Euler–Rayleigh sums for a confined well in three dimensions

(a) A particle in three dimensions is kept in r < 1, with ∂ψ/∂n = −4ψ at r = 1. It has H = p² − λv, with ħ = 1 and v = r². Enclose the coupling λ₁ above which it has a negative level with angular momentum ℓ = 2. Also bound the next such coupling λ₂ with the same symmetry.
(b) As in (a), with v = r³.
(c) As in (a), with v = r⁴.

Bounds are rounded outwards (lower ones down, upper ones up). Gaps and percentages come from the rounded numbers as printed.

(a) Writing ψ = r²Yf(r), with Y a spherical harmonic, makes f a radial function in 7 dimensions, with ∇²f = f″ + 6f′/r and weight r⁶. The wall sets f′(1) = −6f(1). The regular solution of −∇²f = λvf is Σ(−λ)ᵏfₖ, with f₀ = 1, and each rⁿ in vfₖ puts rⁿ⁺²/((n + 2)(n + 7)) into fₖ₊₁. With cₖ = fₖ(1) + fₖ′(1)/6, Σ(−λ)ᵏcₖ is entire of order ½ and equals Π(1 − λ/λⱼ). Newton's identities give sₖ = Σλⱼ⁻ᵏ, and sₖ^(−1/k) < λ₁ < sₖ₋₁/sₖ.

Order 1:
  f₁ = r⁴/36
  c₁ = 5/108
  s₁ = c₁ = 5/108
so λ₁ ≥ 21.6.

Order 2:
  f₂ = r⁸/3744
  c₂ = 7/11232
  s₂ = c₁s₁ − 2c₂ = 25/11664 − 7/5616 = 17/18954
so λ₁ ≥ 33.3 and λ₁ ≤ 51.7.

Order 3:
  f₃ = r¹²/763776
  c₃ = 1/254592
  s₃ = c₁s₂ − c₂s₁ + 3c₃ = 85/2047032 − 35/1213056 + 1/84864 = 851/34799544
so λ₁ ≥ 34.45 and λ₁ ≤ 36.68.

So 34.45 ≤ λ₁ ≤ 36.68, a gap of 6.4% of λ₁ itself. Numerically (uncertified) λ₁ ≈ 34.629. On the same scale the lower bounds 21.60, 33.30 and 34.45 miss it by 38%, 3.8% and 0.52%, and the upper bounds 51.70 and 36.68 by 49% and 5.9%.

Removing the first term from s₂, which works best, gives λ₂ ≥ (17/18954 − 1/36.68²)^(−1/2) ≥ 80.6, against about 143.5 (uncertified).

(b) Order 1:
  f₁ = r⁵/50
  c₁ = 11/300
  s₁ = c₁ = 11/300
so λ₁ ≥ 27.2.

Order 2:
  f₂ = r¹⁰/7500
  c₂ = 2/5625
  s₂ = c₁s₁ − 2c₂ = 121/90000 − 4/5625 = 19/30000
so λ₁ ≥ 39.7 and λ₁ ≤ 57.9.

Order 3:
  f₃ = r¹⁵/2250000
  c₃ = 7/4500000
  s₃ = c₁s₂ − c₂s₁ + 3c₃ = 209/9000000 − 11/843750 + 7/1500000 = 401/27000000
so λ₁ ≥ 40.68 and λ₁ ≤ 42.65.

So 40.68 ≤ λ₁ ≤ 42.65, a gap of 4.8% of λ₁ itself. Numerically (uncertified) λ₁ ≈ 40.816. On the same scale the lower bounds 27.20, 39.70 and 40.68 miss it by 33%, 2.7% and 0.33%, and the upper bounds 57.90 and 42.65 by 42% and 4.5%.

Removing the first term from s₂, which works best, gives λ₂ ≥ (19/30000 − 1/42.65²)^(−1/2) ≥ 109.3, against about 195.4 (uncertified).

(c) Order 1:
  f₁ = r⁶/66
  c₁ = 1/33
  s₁ = c₁ = 1/33
so λ₁ ≥ 33.

Order 2:
  f₂ = r¹²/13464
  c₂ = 1/4488
  s₂ = c₁s₁ − 2c₂ = 1/1089 − 1/2244 = 35/74052
so λ₁ ≥ 45.99 and λ₁ ≤ 64.12.

Order 3:
  f₃ = r¹⁸/5574096
  c₃ = 1/1393524
  s₃ = c₁s₂ − c₂s₁ + 3c₃ = 35/2443716 − 1/148104 + 1/464508 = 1093/112410936
so λ₁ ≥ 46.85 and λ₁ ≤ 48.61.

So 46.85 ≤ λ₁ ≤ 48.61, a gap of 3.7% of λ₁ itself. Numerically (uncertified) λ₁ ≈ 46.957. On the same scale the lower bounds 33.00, 45.99 and 46.85 miss it by 30%, 2.1% and 0.23%, and the upper bounds 64.12 and 48.61 by 37% and 3.5%.

Removing the first term from s₂, which works best, gives λ₂ ≥ (35/74052 − 1/48.61²)^(−1/2) ≥ 142.2, against about 254.6 (uncertified).